Bottom of the lowest band, from local energies, in a tetragonal lattice with space group P4nc

A particle in the infinite continuum has H = −∇² + V, where

V = 0.6 C₁ + 0.4 C₂ + 0.3 C₃
C₁ = cos x cos z + cos y cos z
C₂ = sin 2z
C₃ = sin 2x sin y − sin x sin 2y

The coordinates are the phases bᵢ·r of the cell's reciprocal basis, so ∇² = ∂x² + ∂y² + 0.75∂z², with energies in units of ħ²b₁²/2m. Reciprocal vectors G = (h, j, l) have integer entries, and |G|² = h² + j² + 0.75l². Bound the least energy E₀, which is measured from V's mean.

Bounds and percentage ranges are rounded outwards (lower limits down, upper ones up). Percentages come from the printed numbers.

Term by term V ≥ −(0.6×2 + 0.4×1 + 0.3×2) = −2.2, and subdividing the cell proves V ≥ v = −1.4. To improve on E₀ ≥ −1.4, write H = (∇ + ∇S)†·(∇ + ∇S) + ε, with S real and periodic. Here ε = V + ∇²S − |∇S|² is the local energy of exp(−S). The first term is nonnegative and annihilates exp(−S), so min ε ≤ E₀ ≤ max ε (Barta).

Build S from C₁, C₂ and C₃. Each symmetrized wave C below has −∇²C = tC, so its coefficient in ∇Cᵢ·∇Cⱼ is that in CᵢCⱼ times (tᵢ + tⱼ − t)/2.

wave | t | size at most
C₁ | 1.75 | 2
C₂ | 3 | 1
C₃ | 5 | 2
C₄ = cos x sin z + cos y sin z | 1.75 | 2
C₅ = cos x cos y | 2 | 1
C₆ = cos 2z | 3 | 1
C₇ = cos 2x + cos 2y | 4 | 2
C₈ = cos x cos y cos 2z | 5 | 1
C₉ = cos 2x cos 2z + cos 2y cos 2z | 7 | 2
C₁₀ = cos x sin 3z + cos y sin 3z | 7.75 | 2
C₁₁ = sin 2x sin y sin 2z − sin x sin 2y sin 2z | 8 | 2
C₁₂ = cos 3x cos y + cos x cos 3y | 10 | 2
C₁₃ = sin 3x sin y cos z − sin x sin 3y cos z | 10.75 | 2
C₁₄ = cos 4z | 12 | 1
C₁₅ = cos 4x + cos 4y | 16 | 2
C₁₆ = cos 3x cos 3y | 18 | 1
C₁₇ = cos 4x cos 2y + cos 2x cos 4y | 20 | 2

C₁² = 1/2 + C₅ + (1/2) C₆ + (1/4) C₇ + C₈ + (1/4) C₉, so |∇C₁|² = 7/8 + (3/4) C₅ + (1/8) C₆ − (1/16) C₇ − (3/4) C₈ − (7/16) C₉
C₁C₂ = (1/2) C₄ + (1/2) C₁₀, so ∇C₁·∇C₂ = (3/4) C₄ − (3/4) C₁₀
C₁C₃ = (1/2) C₁₃, so ∇C₁·∇C₃ = −C₁₃
C₂² = 1/2 − (1/2) C₁₄, so |∇C₂|² = 3/2 + (3/2) C₁₄
C₂C₃ = C₁₁, so ∇C₂·∇C₃ = 0
C₃² = 1/2 − (1/2) C₅ − (1/4) C₇ + (1/2) C₁₂ − (1/4) C₁₅ − (1/2) C₁₆ + (1/4) C₁₇, so |∇C₃|² = 5/2 − 2 C₅ − (3/4) C₇ + (3/4) C₁₅ + 2 C₁₆ − (5/4) C₁₇

For S = s₁C₁ + s₂C₂ + s₃C₃, ε has mean −0.875 s₁² − 1.5 s₂² − 2.5 s₃², and its terms include C₁ times 0.6 − 1.75 s₁, C₂ times 0.4 − 3 s₂ and C₃ times 0.3 − 5 s₃.

The coefficients 12/35, 2/15 and 0.06 would make ∇²S cancel V. Tuned for a term-by-term estimate, S = 0.34 C₁ + 0.13 C₂ + 0.06 C₃ gives
ε = −0.1355 + 0.005 C₁ + 0.01 C₂ − 0.0663 C₄ − 0.0795 C₅ − 0.01445 C₆ + 0.009925 C₇ + 0.0867 C₈ + 0.050575 C₉ + 0.0663 C₁₀ + 0.0408 C₁₃ − 0.02535 C₁₄ − 0.0027 C₁₅ − 0.0072 C₁₆ + 0.0045 C₁₇.
The waves add up to at most 0.7154 in size, so E₀ ≥ −0.851.

Tuned for the true minimum, S = 0.23 C₁ + 0.12 C₂ + 0.05 C₃ gives
ε = −0.0741375 + 0.1975 C₁ + 0.04 C₂ + 0.05 C₃ − 0.0414 C₄ − 0.034675 C₅ − 0.0066125 C₆ + 0.00518125 C₇ + 0.039675 C₈ + 0.02314375 C₉ + 0.0414 C₁₀ + 0.023 C₁₃ − 0.0216 C₁₄ − 0.001875 C₁₅ − 0.005 C₁₆ + 0.003125 C₁₇.
At (0, 0, π), ε ≈ −0.438, and subdivision proves −0.446 ≤ ε ≤ 0.40 everywhere.

Since min ε is concave in S, it can be maximized numerically, and then proved by subdivision. The listed waves join S in order of their terms' sizes in the last ε above. The shortfall is measured from the upper end of −0.1412 ≤ E₀ ≤ −0.1411, which Ritz's method and a Schur complement give in 472 fully symmetric functions (the ground state is positive, so it has that symmetry).

waves in S | rounded coefficients of C₁, C₂, C₃ | E₀ ≥ | relative shortfall | time
C₁, C₂ and C₃ | 0.23, 0.12, 0.051 | −0.446 | 216% | 41 ms
+ C₄, C₁₀ | 0.28, 0.097, 0.050 | −0.293 | 108% | 0.2 s
+ C₈, C₉, C₁₃ | 0.33, 0.11, 0.057 | −0.236 | 67% | 0.3 s
+ C₅, C₆, C₇, C₁₄, C₁₇ | 0.32, 0.13, 0.058 | −0.188 | 33% | 4.1 s
+ C₁₁, C₁₂, C₁₅, C₁₆ | 0.33, 0.13, 0.059 | −0.181 | 28% | 0.8 s
+ 17 more from the previous row's ε | 0.33, 0.13, 0.058 | −0.159 | 13% | 1.3 s

Add one wave to C₁, C₂ and C₃ and optimize again, for six of the 14 others. C₄ with a rounded coefficient of −0.050 gives E₀ ≥ −0.302 (removing 47% of the shortfall), C₅ with −0.082 gives −0.314 (43%), C₈ with 0.041 gives −0.318 (42%), C₉ with 0.012 gives −0.350 (31%) and C₁₀ with 0.010 gives −0.361 (28%). C₁₃ removes little or nothing.

Second-order perturbation theory gives −0.6²×(1/2)/1.75 − 0.4²×(1/2)/3 − 0.3²×(1/2)/5 ≈ −0.13852, which is provably too high, by 1.8% to 1.9% of |E₀|.